The H–Mg midpoint density in HMgCl from energy bounds alone

HMgCl is linear, in the order H–Mg–Cl along z. It has Mg–H = 1.68 Å and Mg–Cl = 2.21 Å. Ĥ is the Coulomb Hamiltonian of 10 electrons (20 more are frozen) in 9 orbitals: 7σ² 8σ² 3π⁴ 9σ² of Hartree–Fock (RHF) in cc-pVDZ, and the 4 virtual combinations closest to the ANO-RCC-MB space. Its rounded integrals define a finite-basis problem, not the continuum one. Energies are in mEh, with totals counted from E(RHF) = −659.760 Eh. The Fock levels are 7σ −1032 (89% on Cl), 8σ −481 (83% on Cl), 3π −434 (96% on Cl), 9σ −412 (54% on H), 4π 81 (96% on Mg), 10σ 123 (76% on Mg) and 11σ 417 (64% on Mg). Percentages are uncertified weights of orbitals on atoms and, below, of vectors in excitations i → a of the RHF determinant (only the largest are listed).

ψ is the lowest of 1436 ¹A₁ states (in C₂v), and A is the H–Mg midpoint density, the density of all electrons halfway between those nuclei (in a₀⁻³). Operators are projected on these states. Enclose ⟨A⟩ in ψ from the concavity of the lowest energy of Ĥ + λA, using a sharp floor under the second level and these trial states, found anew at each λ in fixed orbitals: configuration interaction truncated by excitation rank. Bounds are rounded outwards. Widths are taken from the printed bounds; other table entries, intermediate steps and diagnostics use unrounded values.

As exceptions, the worked example's bounds on ⟨A⟩, its δ, each λ* and ratios quoted in the text come from the printed numbers. The Ritz bound U is rounded up, and Temple's L down.

Shell by shell, RHF gives 0.01874 (frozen electrons) + 2×0.00003 (7σ) + 2×0.00220 (8σ) + 2×0.01605 (9σ) ≈ 0.0553. A's spectrum lies between A₋ = 0.0187 and A₊ = 0.0571. With ψ as a trial state, the lowest ¹A₁ level of Ĥ + λ(A − 0.0553) obeys E₀(λ) ≤ E₀(0) + λ(⟨A⟩ − 0.0553). So ⟨A⟩ is enclosed by a Ritz bound U ≥ E₀(0) and Temple's L = E − σ²/(β − E) ≤ E₀(±λ), where E and σ are a trial state's mean energy and spread. β is the second level (at λ = 0, 89% 3π → 4π) rounded down, and is proved by an untimed Cholesky factorization after lifting the lowest state. λ is in mEh per a₀⁻³.

CISDT (298 functions) has U = −22.41. At λ = 5000, L = −28.648 − 24.494²/(199 + 28.648) ≈ −31.29, so ⟨A⟩ ≥ 0.0553 + (−31.29 + 22.41)/5000 ≈ 0.0535. At λ = −5000, L = −20.604 − 18.810²/(268 + 20.604) ≈ −21.83, so ⟨A⟩ ≤ 0.0553 + (−22.41 + 21.83)/5000 ≈ 0.0552.
λ | E | σ | β | L | ⟨A⟩
−20000 | −27.35 | 15.3 | 264 | −28.16 | ≤ 0.0556
−10000 | −21.35 | 17.3 | 269 | −22.39 | ≤ 0.0553
−5000 | −20.60 | 18.8 | 268 | −21.83 | ≤ 0.0552
−2000 | −21.30 | 20.0 | 265 | −22.70 | ≤ 0.0555
−1000 | −21.78 | 20.4 | 263 | −23.25 | ≤ 0.0562
0 | −22.41 | 20.9 | 261 | −23.96 | –
1000 | −23.21 | 21.5 | 259 | −24.85 | ≥ 0.0528
2000 | −24.21 | 22.1 | 253 | −25.97 | ≥ 0.0535
5000 | −28.65 | 24.5 | 199 | −31.29 | ≥ 0.0535
10000 | −44.86 | 32.3 | 99 | −52.12 | ≥ 0.0523
20000 | −200.79 | 62.6 | −33 | −224.16 | ≥ 0.0452

Summed over excited states, the uncertified curvature −E₀″(0) is χ = 2×0.00232²/329 (66% 9σ → 10σ) + 2×0.00197²/567 (58% 3π 9σ → 4π 10σ) + 2×0.00316²/616 (31% 9σ → 11σ) + 2×0.00374²/633 (32% 9σ → 11σ) + … ≈ 1.70×10⁻⁷. If the uncertainty δ = U − L(0) = 1.55 and χ stayed constant, ±λ would give a width of 2δ/λ + χλ, which is least, 0.0015, at λ* = √(3.10/(1.70×10⁻⁷)) ≈ 4300. Of the actual 0.0017, rounding aside, about 54% comes from curvature, 40% from the errors of L and the rest from the error of U. Upper bounds E cannot replace L: doing so at λ = ±100 would claim [0.0545786, 0.0545954], and miss the true 0.0545706.

For each trial space, trying round λ in a range set by λ*, the excitation gap and A's spread, and with the width in units of 0.000732, the distance from RHF's 0.055303 to the uncertified true 0.054571:
trial | dimension | ms each | δ | λ* | best λ tried | lower | upper | width
RHF | 1 | <0.1 | 80 | 31000 | 5000, −20000 | 0.033 | A₊ | 33
CISD | 78 | 1 | 3.8 | 6700 | 5000, −10000 | 0.0529 | 0.0556 | 3.7
CISDT | 298 | 7 | 1.6 | 4300 | ±5000 | 0.0535 | 0.0552 | 2.3
CISDTQ | 751 | 84 | 0.069 | 900 | ±1000 | 0.05440 | 0.05472 | 0.44
CISDTQ5 | 1163 | 310 | 0.0012 | 120 | ±100 | 0.054550 | 0.054591 | 0.056
CISDTQ56 | 1380 | 300 | 0.00018 | 46 | ±50 | 0.054562 | 0.054579 | 0.023

From CISDT to CISDTQ56, δ shrinks 8900-fold and the width 100-fold. The RHF value, 0.05530297, is first excluded by CISDT, and CISDTQ56 proves that correlation in this space lowers ⟨A⟩ by 0.000723 to 0.000741 a₀⁻³. Of the uncertified shift, −0.000732, changes of occupation (chiefly 8σ −0.009, 9σ −0.036, 4π +0.010, 10σ +0.027 and 11σ +0.019) supply −0.000581. The other −0.000151 is off-diagonal, A_pq times the density matrix, with its largest terms from 8σ–9σ (2×0.00595×(−0.00723) ≈ −8.6×10⁻⁵), 9σ–10σ (2×0.000521×(−0.0277) ≈ −2.9×10⁻⁵) and 9σ–11σ (2×0.00367×(−0.00369) ≈ −2.7×10⁻⁵).

Varying Mg–Cl, with new orbitals but λ kept near its best value above, CISDTQ56 gives:
Mg–Cl | RHF value | β − U | δ | λ | lower | upper
1.90 Å | 0.05499 | 323 | 0.00017 | ±50 | 0.054304 | 0.054320
2.21 Å | 0.0553 | 284 | 0.00018 | ±50 | 0.054562 | 0.054579
2.60 Å | 0.05564 | 238 | 0.00010 | ±50 | 0.054820 | 0.054835
3.00 Å | 0.05592 | 187 | 2.4×10⁻⁵ | ±20 | 0.0550133 | 0.0550202
3.50 Å | 0.05616 | 130 | 9.0×10⁻⁷ | ±20 | 0.0551625 | 0.0551680

So ⟨A⟩ rises at each step from 1.90 Å to 3.50 Å.